Bose–Hubbard model on the pyrochlore lattice at filling 2/3

Each site of the infinite pyrochlore lattice (corner-sharing tetrahedra) holds any number of bosons, n = b†b. A site has 6 neighbours.
H = −Σ_⟨ij⟩ K_ij + Σ u_i, with K_ij = b_i†b_j + h.c. and u = 5n(n − 1).
Bound e, the lowest energy per site at mean density ⟨n⟩ = 2/3.

Bounds and percentage ranges are rounded outwards (lower ends down, upper ends up). Gaps and other percentages come from the printed numbers.

Anderson's bound writes H as a sum of overlapping cluster Hamiltonians h, each at least its lowest level. A chemical potential handles the density: replacing u by v = u + 2n shifts e by 4/3. Each h conserves N = Σ n, so small N can be diagonalized (levels at or near the minimum are rounded down, to certified floors). For the tail of large N, h is bounded by a sum of one-site floors, since ±K_ij ≤ n_i + n_j.
A bond has h = −K₁₂ + (1/6)(v₁ + v₂). On |1, 1⟩, |2, 0⟩ (symmetrized) it is [2/3, −2; −2, 7/3]. For N = 0…2 the lowest levels are 0, −0.6667, −0.6667. For whole n the floor is (5/6)n² − 1.5n ≥ n − 5/3 on each end, so h ≥ N − 10/3, which is at least −0.3334 from N = 3 on. So e ≥ −4/3 + 3 × (−0.6667) ≥ −3.334.

For the star of bonds around a site, let h be 0.55u + 0.91n at the centre, plus the mean of 0.45u + 1.15n − 3K over its 6 neighbours. For N = 0…8 the lowest levels are 0, −0.725, −1.128, −1.369, −1.4842, −1.4845, −1.37, −1.133, −0.767, and none is below −0.272 from there to N = 12. For whole n the floor is 2.75n² − 4.84n ≥ 0.6n − 2.69 on the centre and 0.375n² − (41/60)n ≥ 0.6n − 16/15 on each of 6 tips, so h ≥ 0.6N − 9.09, which is at least −1.29 from N = 13 on. The stars add up to H with u replaced by u + 2.06n, so e ≥ −103/75 − 1.4845 ≥ −2.858.

Trial states bound e from above. The best Gutzwiller product of one-site states that was found has probabilities P(0), P(1), … ≈ 0.416, 0.505, 0.076, 0.003, <0.001, … with |⟨b⟩| = 0.76. From its unrounded amplitudes, on-site energy 0.86 and hopping −3.494 give e ≤ −2.634. Products of clusters of 2 sites, holding 1/6 of the bonds, give −2.642. Those of 3 sites, holding 1/3 of the bonds, give −2.653. Those of 4 sites, holding 1/2 of the bonds, give −2.667.

In the table, a cluster's bonds first have equal weights within a class, each with its share of its ends. Then each u, n and bond gets its own weight. The chemical potential is optimized for every entry. Sectors up to the listed N are certified one by one, on symmetric states, which hold the lowest level by Perron–Frobenius. A double star is a bond and every bond that touches it. A star's rim is the bonds among its tips. 'With all neighbours' adds every adjacent site, and all bonds among them. A 4-clique is four mutually bonded sites. An asterisk means that the tail's floor is reached, so a higher N could do better. Gaps from the reweighted bounds to −2.667 are relative to T = 3.50, the size of the hopping energy in the cluster product.
clusters | sites | N ≤ | states in the largest sector | e ≥ (equal) | e ≥ (reweighted) | gap | seconds
bonds | 2 | 24 | 13 | −3.334 | −3.334 | 19% | 0.06
triangles | 3 | 5 | 5 | −3.221 | −3.221 | 16% | 0.03
4-cliques | 4 | 7 | 11 | −3.006 | −3.006 | 9.7% | 0.04
stars | 7 | 13 | 298 | −2.861 | −2.858 | 5.5% | 0.4
stars with their rims | 7 | 13 | 973 | −2.895 | −2.858 | 5.5% | 0.7
double stars | 10 | 17 | 74047 | −2.821 | −2.814* | 4.2% | 23
bonds with all neighbours | 10 | 17 | 74047 | −2.859 | −2.813* | 4.2% | 66

For the bonds with all neighbours, leaving the weights of n, of u or of the bonds unoptimized gives −2.826, −2.848 or −2.858. With all weights free, also making equivalent sites agree on every P(n) up to n = 4 adds nothing visible. Thus −2.813 ≤ e ≤ −2.667, and the Gutzwiller bound is too high by 0.94% to 5.2% of T.

With the hopping scaled by s, using reweighted stars with their rims:
s | e ≥ | Gutzwiller e ≤ | its largest |⟨b⟩|
1/4 | −0.496 | −0.414 | 0.58
1/2 | −1.177 | −1.023 | 0.68
3/4 | −1.983 | −1.787 | 0.74
5/4 | −3.771 | −3.526 | 0.78
3/2 | −4.706 | −4.445 | 0.79
2 | −6.616 | −6.329 | 0.80
As e is concave in s, the true hopping energy at s = 1 is at least (−6.616 + 2.667)/1 = −3.949 and at most (−2.667 + 1.177)/0.5 = −2.98.